Gap at charge neutrality of a Dirac cone in a hexagonal superlattice with plane group p6

In the infinite plane, H = σ·p + U + mσz with p = −i∇ and

U = 0.3 C₁ − 0.1 C₂
m = 0.1
C₁ = cos x + cos y + cos(x − y)
C₂ = cos(3x − y) + cos(2x − 3y) + cos(x + 2y)

The coordinates are the phases of the reciprocal basis vectors b₁ and b₂, the second anticlockwise of the first, and energies are in units of ħ|b₁| times the cone's velocity. Reciprocal vectors G = (h, j) have integer entries, and |G|² = h² + hj + j². Number the bands in order as …, −1, 1, …, continuing from the bare cones. Bound Δ = min E₁(k) − max E₋₁(k).

Bounds, including those on ‖W‖ and |k| below, are rounded outwards (lower ones down, upper ones up). Percentages and bounds on Δ come from the printed numbers.

Subdivision bounds the two entries of W = U + mσz: −0.42 ≤ 0.1 + 0.3 C₁ − 0.1 C₂ ≤ 0.83 and −0.62 ≤ −0.1 + 0.3 C₁ − 0.1 C₂ ≤ 0.63. So ‖W‖ ≤ 0.83.

H has no lowest level, so a truncated matrix A gives no bound by itself. In the window |E| < 0.5, and for |k| ≤ 0.578, an omitted wave keeps a margin d = |G| − 0.578 − 0.83 − 0.5. If every d is positive, the omitted block of H − E has an inverse between ±1/d, even while W is being switched on. So by the Schur complement, with N states kept, bands −1 and 1 lie between levels N/2 and N/2 + 1 of A − R and the same levels of A + R, where R = Σ W|p⟩⟨p|W/d over the omitted states. A bound counts only if it falls inside the window. Where a coarse search puts the edges:

states | least d | E₋₁ at Γ, in A | certified | E₁ at Γ, in A | certified
14 | (√3 − 0.578) − 1.33 ≈ −0.18 | −0.0553 | no bound | 0.0941 | no bound
38 | (√7 − 0.578) − 1.33 ≈ 0.74 | −0.0496 | [−0.064, −0.035] | 0.0945 | [0.079, 0.110]
86 | (√13 − 0.578) − 1.33 ≈ 1.70 | −0.04972 | [−0.05018, −0.04926] | 0.09396 | [0.09359, 0.09433]
170 | (√25 − 0.578) − 1.33 ≈ 3.09 | −0.04961 | [−0.04961, −0.04960] | 0.09395 | [0.09395, 0.09396]

In A, E₋₁ is too low with 14 or 86 states, and E₁ is too high with 14 or 38 states. The lattice's symmetries, with the spin turned to match, leave 1/6 of the zone, a triangle with corners Γ = (0, 0), K′ = (2/3, −1/3) and K = (1/3, 1/3).

k | bare cones | E₋₁ | E₁
Γ | 0, 0 | [−0.050, −0.049] | [0.093, 0.094]
(1/2, 0) | −0.50, 0.50 | [−0.364, −0.363] | [0.429, 0.430]
K′ | −0.58, 0.58 | [−0.383, −0.382] | [0.412, 0.413]

A is affine in k. On a triangle, the top Ritz value of A + R in the centre's states up to band −1 is convex, and so greatest at a corner. Six triangles give E₋₁ ≤ −0.034:

corners | top Ritz value there
Γ, (1/12, −1/24), (1/12, 1/12) | −0.034, −0.062, −0.104
(1/12, −1/24), (1/6, −1/12), (1/12, 1/12) | −0.066, −0.109, −0.098
(1/12, 1/12), (1/6, −1/12), (1/6, 1/6) | −0.115, −0.083, −0.218
(1/6, −1/12), (1/3, −1/6), (1/6, 1/6) | −0.107, −0.208, −0.181
(1/6, 1/6), (1/3, −1/6), K | −0.221, −0.151, −0.351
(1/3, −1/6), K′, K | −0.204, −0.339, −0.294

For E₁, add to A − R a large multiple of the projector on the centre's states up to band −1. By its rank, the least eigenvalue is still at most the level that bounds E₁. That is concave, and so least at a corner. Six triangles give E₁ ≥ 0.078:

corners | least eigenvalue there
Γ, (1/12, −1/24), (1/12, 1/12) | 0.078, 0.107, 0.148
(1/12, −1/24), (1/6, −1/12), (1/12, 1/12) | 0.110, 0.154, 0.143
(1/12, 1/12), (1/6, −1/12), (1/6, 1/6) | 0.160, 0.128, 0.263
(1/6, −1/12), (1/3, −1/6), (1/6, 1/6) | 0.152, 0.253, 0.226
(1/6, 1/6), (1/3, −1/6), K | 0.267, 0.195, 0.372
(1/3, −1/6), K′, K | 0.249, 0.360, 0.315

Conversely, E₋₁ ≥ −0.0496081 at Γ and E₁ ≤ 0.0939539 there too, so Δ ≤ 0.1435620. The slack is the distance to that, as a share of its size. Now bisect the worst cell repeatedly, each half keeping its parent's bound if that is better.

triangles | max E₋₁ ≤ | min E₁ ≥ | Δ ≥ | slack | time
6 + 6 | −0.034 | 0.078 | 0.112 | 22% | 0.8 s
24 + 24 | −0.0496052 | 0.0939505 | 0.1435557 | 0.0044% | 3.3 s

So 0.1435557 ≤ Δ ≤ 0.1435620. Discarding the cells whose bounds rule them out puts the maximum within 0.0023 of Γ and the minimum within 0.0023 of Γ, up to symmetry.